Is there a gap in a chain of 4 species with biased exchange?

Each site of an infinite chain has the states |0⟩, |1⟩, |2⟩, |3⟩, and H = Σhᵢ, where hᵢ acts on 2 consecutive sites as 3P₁ + 3P₂ + 2P₃ + 2P₄ + 2P₅ + P₆, with orthogonal projectors on
P₁: 2|01⟩ − |10⟩
P₂: 2|02⟩ − 3|20⟩
P₃: |03⟩ − 4|30⟩
P₄: 2|12⟩ − |21⟩
P₅: 3|13⟩ − |31⟩
P₆: |23⟩ − 2|32⟩
Bound Δ, the infimum of the positive spectrum over all finite defects and domain walls between zero-energy states.

All bounds are rounded outwards (lower ones down, upper ones up). The percentage after “at least” comes from the printed bounds, and is rounded down.

The moves conserve the counts N(1), N(2) and N(3). Up to period 3, the repeating patterns on which no term acts are 0, 1, 2 and 3.

Upper bounds. H maps a finite defect in such patterns only to other shapes and positions of it, and any positive level among these is at least Δ (z is the Bloch phase per step, tried at ±1). A search of hundreds of defects for low levels gave these examples:
- …000 1 000… only hops, in steps of 1. On it 5H = 15 − 6z − 6z⁻¹. At z = 1 this is 3/5.
- …000 2 000… only hops, in steps of 1. On it 13H = 39 − 18z − 18z⁻¹. At z = 1 this is 3/13.
- …222 3 222… only hops, in steps of 1. On it 5H = 5 − 2z − 2z⁻¹. At z = 1 this is 1/5.
- …000 33 111… reaches more than 1000 shapes. Keeping 3, 10, 40, 200, 1000 of them, always adding the narrowest neighbour (widths up to 3, 4, 5, 7, 8), and minimizing ⟨H²⟩/⟨H⟩, which ignores zero modes, gives Δ ≤ 1.50, 0.540, 0.0994, 0.0235, 0.0174.

On 3 sites, h₁+h₂ splits the strings on which it acts into connected classes. Those with the lowest nonzero levels are:
012 021 102 120 201 210: [[260,−52,−78,0,0,0], [−52,86,0,0,−90,0], [−78,0,99,−90,0,0], [0,0,−90,239,0,−52], [0,−90,0,0,291,−78], [0,0,0,−52,−78,65]]/65, eigenvalues 0, 0.751, 0.947, 4.06, 4.78, …
013 031 103 130 301 310: [[357,−51,−102,0,0,0], [−51,27,0,0,−40,0], [−102,0,61,−40,0,0], [0,0,−40,313,0,−51], [0,−40,0,0,364,−102], [0,0,0,−51,−102,68]]/85, eigenvalues 0, 0.386, 0.425, 3.79, 4.61, …
023 032 203 230 302 320: [[1241,−442,−1530,0,0,0], [−442,1014,0,0,−520,0], [−1530,0,2425,−520,0,0], [0,0,−520,2301,0,−442], [0,−520,0,0,3100,−1530], [0,0,0,−442,−1530,3179]]/1105, eigenvalues 0, 0.841, 1.44, 2.14, 3.28, …
112 121 211 (and 1 more with this spectrum): [[8,−4,0], [−4,10,−4], [0,−4,2]]/5, eigenvalues 0, 6/5, 14/5
123 132 213 231 312 321: [[9,−2,−4,0,0,0], [−2,13,0,0,−3,0], [−4,0,11,−3,0,0], [0,0,−3,2,0,−2], [0,−3,0,0,9,−4], [0,0,0,−2,−4,6]]/5, characteristic polynomial x(625x⁵ − 6250x⁴ + 23650x³ − 41825x² + 34104x − 10164), eigenvalues 0, 0.731, 1.19, 2.09, 2.78, …
223 232 322 (and 1 more with this spectrum): [[1,−2,0], [−2,5,−2], [0,−2,4]]/5, eigenvalues 0, 3/5, 7/5

Lower bounds. Let εₘ be the least nonzero level of m consecutive terms with open ends. Terms more than 1 apart commute, so their products are ≥ 0, and ‖h‖ ≤ 3. Squaring the block and adding its translates, as Knabe did, then gives Δ ≥ (mεₘ − 3)/(m − 1), which no length below makes positive. A semidefinite program also looks for a γ for which H² − γH splits into positive m-term pieces and positive distant products, so Δ ≥ γ.
m | largest matrix | εₘ ≥ | in the class of | unknowns in the program | γ | seconds
2 | 6 | 0.3860 | 013 | 6 | fails (≈ −1.4) | 0.03
3 | 24 | 0.1341 | 0113 | 96 | fails (≈ −0.33) | 0.1
4 | 60 | 0.0616 | 00113 | 1230 | fails (≈ −0.15) | 2
5 | 180 | 0.0215 | 011133 | – | not run | 0.4

So Δ ≤ 0.0174, and none of these lower bounds is positive. The level ε₅ exceeds Δ by at least 23%.